Rotating before bounding: eight Pauli strings on four qubits

Each site has a spin ½ with Pauli matrices X, Y, Z, and a string is a product of these. Enclose the lowest eigenvalue E₀ of
  (a) H = X₂ + Z₃ + Z₁Z₂ + X₁X₃ + Z₁X₄ − Y₁X₄ + Z₂Z₄ − X₂Y₄
  (b) H = −2X₂ − 4Z₃ + 4Z₁Z₂ + 4X₁X₃ + Z₁X₄ − Y₁X₄ + 3Z₂Z₄ + 3X₂Y₄
  (c) H = 4X₂ − 3Z₃ − 2Z₁Z₂ − 3X₁X₃ + 4Z₁X₄ − 2Y₁X₄ + 2Z₂Z₄ − 3X₂Y₄

Bounds, including intermediate ones, are rounded outwards (lower ones down, upper ones up). Percentages come from the rounded numbers as printed.

(a) A sum Σ aP of mutually anticommuting strings squares to Σ a², so it is at least −√(Σ a²). Splitting the terms into such groups,
  Z₁Z₂ − Y₁X₄ − X₂Y₄ ≥ −√(1 + 1 + 1) = −√3
  X₁X₃ + Z₃ ≥ −√(1 + 1) = −√2
  Z₁X₄ + Z₂Z₄ ≥ −√(1 + 1) = −√2
  X₂ ≥ −1
and E₀ ≥ −1 − 2√2 − √3 ≥ −5.5605.

A unitary U = exp(iθG/2) keeps the spectrum but changes this bound, so G and θ can be chosen to improve it. A string P that anticommutes with G becomes U†PU = cP + i·sPG, where c = cos θ and s = sin θ. G = Z₁X₂Z₄ with c = 0.6, s = 0.8 sends
  Z₁Z₂ → 0.6Z₁Z₂ − 0.8Y₂Z₄, X₁X₃ → 0.6X₁X₃ + 0.8Y₁X₂X₃Z₄, Z₁X₄ → 0.6Z₁X₄ + 0.8X₂Y₄, Z₂Z₄ → 0.6Z₂Z₄ − 0.8Z₁Y₂, −X₂Y₄ → −0.6X₂Y₄ + 0.8Z₁X₄
and gives H′ = X₂ + Z₃ + 0.6Z₁Z₂ − 0.8Y₂Z₄ + 0.6X₁X₃ + 0.8Y₁X₂X₃Z₄ + 1.4Z₁X₄ + 0.2X₂Y₄ − Y₁X₄ + 0.6Z₂Z₄ − 0.8Z₁Y₂.

Grouping again,
  X₂ + 0.6Z₁Z₂ − 0.8Z₁Y₂ ≥ −1.415
  0.6X₁X₃ + Z₃ + 0.8Y₁X₂X₃Z₄ ≥ −1.415
  1.4Z₁X₄ − Y₁X₄ + 0.6Z₂Z₄ − 0.8Y₂Z₄ ≥ −1.99
  0.2X₂Y₄ ≥ −0.2
so E₀ ≥ −5.02.

For an upper bound, use the original H and take these blocks side by side (unnormalized, with Z = 1 on ↑):
  5|↑↓⟩ − |↓↑⟩ − i|↓↓⟩ on sites 1 and 3, with ⟨Y₁⟩ = ⟨X₁X₃⟩ = −10/27, ⟨Z₁⟩ = 23/27, ⟨Z₃⟩ = −25/27
  2|↑↑⟩ + (−2 − 3i)|↑↓⟩ − 7|↓↑⟩ + (3 + 2i)|↓↓⟩ on sites 2 and 4, with ⟨X₂⟩ = −52/79, ⟨Z₂⟩ = ⟨Z₂Z₄⟩ = −45/79, ⟨X₄⟩ = −50/79, ⟨X₂Y₄⟩ = 50/79
A term's mean is the product of its parts' means in the blocks. This gives ⟨H⟩ = −52/79 − 25/27 + (23/27)·(−45/79) − 10/27 + (23/27)·(−50/79) − (−10/27)·(−50/79) − 45/79 − 50/79 = −9419/2133 ≤ −4.4158.

Hence −5.02 ≤ E₀ ≤ −4.4158, a gap of 14% of the trial energy's depth below the spectrum's mean (at 0). Numerically (uncertified) E₀ ≈ −4.6491, so the lower bound has 61% of the slack.

(b) Grouping the terms,
  −2X₂ + 3Z₂Z₄ ≥ −√(4 + 9) = −√13
  4Z₁Z₂ − Y₁X₄ + 3X₂Y₄ ≥ −√(16 + 1 + 9) = −√26
  4X₁X₃ − 4Z₃ ≥ −√(16 + 16) = −4√2
  Z₁X₄ ≥ −1
and E₀ ≥ −1 − 4√2 − √13 − √26 ≥ −15.3615.

G = Z₁X₂Z₄ with c = 0.96, s = 0.28 sends
  4Z₁Z₂ → 3.84Z₁Z₂ − 1.12Y₂Z₄, 4X₁X₃ → 3.84X₁X₃ + 1.12Y₁X₂X₃Z₄, Z₁X₄ → 0.96Z₁X₄ + 0.28X₂Y₄, 3Z₂Z₄ → 2.88Z₂Z₄ − 0.84Z₁Y₂, 3X₂Y₄ → 2.88X₂Y₄ − 0.84Z₁X₄
and gives H′ = −2X₂ − 4Z₃ + 3.84Z₁Z₂ − 1.12Y₂Z₄ + 3.84X₁X₃ + 1.12Y₁X₂X₃Z₄ + 0.12Z₁X₄ + 3.16X₂Y₄ − Y₁X₄ + 2.88Z₂Z₄ − 0.84Z₁Y₂.

Grouping again,
  −2X₂ + 2.88Z₂Z₄ − 1.12Y₂Z₄ ≥ −3.681
  3.84Z₁Z₂ − 0.84Z₁Y₂ − Y₁X₄ + 3.16X₂Y₄ ≥ −5.142
  3.84X₁X₃ − 4Z₃ + 1.12Y₁X₂X₃Z₄ ≥ −5.657
  0.12Z₁X₄ ≥ −0.12
so E₀ ≥ −14.6.

For an upper bound, use the original H and take these blocks side by side:
  |↑↓⟩ − 4|↓↑⟩ on sites 1 and 3, with ⟨Y₁⟩ = 0, ⟨Z₁⟩ = −15/17, ⟨Z₃⟩ = 15/17, ⟨X₁X₃⟩ = −8/17
  (1 + i)|↑↑⟩ + 6|↑↓⟩ + 2i|↓↑⟩ + |↓↓⟩ on sites 2 and 4, with ⟨X₂⟩ = 16/43, ⟨Z₂⟩ = 33/43, ⟨X₄⟩ = 12/43, ⟨X₂Y₄⟩ = −26/43, ⟨Z₂Z₄⟩ = −37/43
This gives ⟨H⟩ = −2·(16/43) − 4·(15/17) + 4·(−15/17)·(33/43) + 4·(−8/17) + (−15/17)·(12/43) + 3·(−37/43) + 3·(−26/43) = −9873/731 ≤ −13.5061.

Hence −14.6 ≤ E₀ ≤ −13.5061, a gap of 8.1% of the trial energy's depth below the spectrum's mean (at 0). Numerically E₀ ≈ −13.9035, so the lower bound has 64% of the slack.

(c) Grouping the terms,
  4X₂ − 2Z₁Z₂ ≥ −√(16 + 4) = −2√5
  −3X₁X₃ − 3Z₃ ≥ −√(9 + 9) = −3√2
  4Z₁X₄ − 2Y₁X₄ − 3X₂Y₄ ≥ −√(16 + 4 + 9) = −√29
  2Z₂Z₄ ≥ −2
and E₀ ≥ −2 − 3√2 − 2√5 − √29 ≥ −16.1000.

G = Z₁Y₂Y₄ with c = 0.96, s = 0.28 sends
  4X₂ → 3.84X₂ − 1.12Z₁Z₂Y₄, −2Z₁Z₂ → −1.92Z₁Z₂ − 0.56X₂Y₄, −3X₁X₃ → −2.88X₁X₃ − 0.84Y₁Y₂X₃Y₄, 4Z₁X₄ → 3.84Z₁X₄ − 1.12Y₂Z₄, −3X₂Y₄ → −2.88X₂Y₄ + 0.84Z₁Z₂
and gives H′ = 3.84X₂ − 1.12Z₁Z₂Y₄ − 3Z₃ − 1.08Z₁Z₂ − 3.44X₂Y₄ − 2.88X₁X₃ − 0.84Y₁Y₂X₃Y₄ + 3.84Z₁X₄ − 1.12Y₂Z₄ − 2Y₁X₄ + 2Z₂Z₄.
G = Z₂Z₄ with c = 0.96, s = 0.28 sends
  3.84X₂ → 3.6864X₂ + 1.0752Y₂Z₄, −1.12Z₁Z₂Y₄ → −1.0752Z₁Z₂Y₄ + 0.3136Z₁X₄, 3.84Z₁X₄ → 3.6864Z₁X₄ + 1.0752Z₁Z₂Y₄, −1.12Y₂Z₄ → −1.0752Y₂Z₄ + 0.3136X₂, −2Y₁X₄ → −1.92Y₁X₄ − 0.56Y₁Z₂Y₄
and gives H″ = 4X₂ + 4Z₁X₄ − 3Z₃ − 1.08Z₁Z₂ − 3.44X₂Y₄ − 2.88X₁X₃ − 0.84Y₁Y₂X₃Y₄ − 1.92Y₁X₄ − 0.56Y₁Z₂Y₄ + 2Z₂Z₄.

Grouping again,
  4X₂ + 2Z₂Z₄ − 0.56Y₁Z₂Y₄ ≥ −4.508
  −1.08Z₁Z₂ ≥ −1.08
  −2.88X₁X₃ − 3Z₃ − 0.84Y₁Y₂X₃Y₄ ≥ −4.243
  4Z₁X₄ − 1.92Y₁X₄ − 3.44X₂Y₄ ≥ −5.615
so E₀ ≥ −15.446.

For an upper bound, use the original H and take these blocks side by side:
  (4 − 4i)|↑↑↑⟩ − 6|↑↑↓⟩ + (−3 + 5i)|↑↓↑⟩ + 3|↑↓↓⟩ + 3i|↓↑↑⟩ + (5 + 3i)|↓↑↓⟩ − 6i|↓↓↑⟩ + (−4 − 4i)|↓↓↓⟩ on sites 1, 2 and 4, with ⟨X₁⟩ = −28/37, ⟨X₂⟩ = −100/111, ⟨Y₁X₄⟩ = 28/111, ⟨Z₁Z₂⟩ = 25/111, ⟨Z₁X₄⟩ = −22/37, ⟨X₂Y₄⟩ = 28/37, ⟨Z₂Z₄⟩ = −29/111
  3|↑⟩ − |↓⟩ on site 3, with ⟨X₃⟩ = −3/5, ⟨Z₃⟩ = 4/5
This gives ⟨H⟩ = 4·(−100/111) − 3·(4/5) − 2·(25/111) − 3·(−28/37)·(−3/5) + 4·(−22/37) − 2·(28/111) + 2·(−29/111) − 3·(28/37) = −2496/185 ≤ −13.4918.

Hence −15.446 ≤ E₀ ≤ −13.4918, a gap of 14% of the trial energy's depth below the spectrum's mean (at 0). Numerically E₀ ≈ −13.9240, so the lower bound has 78% of the slack.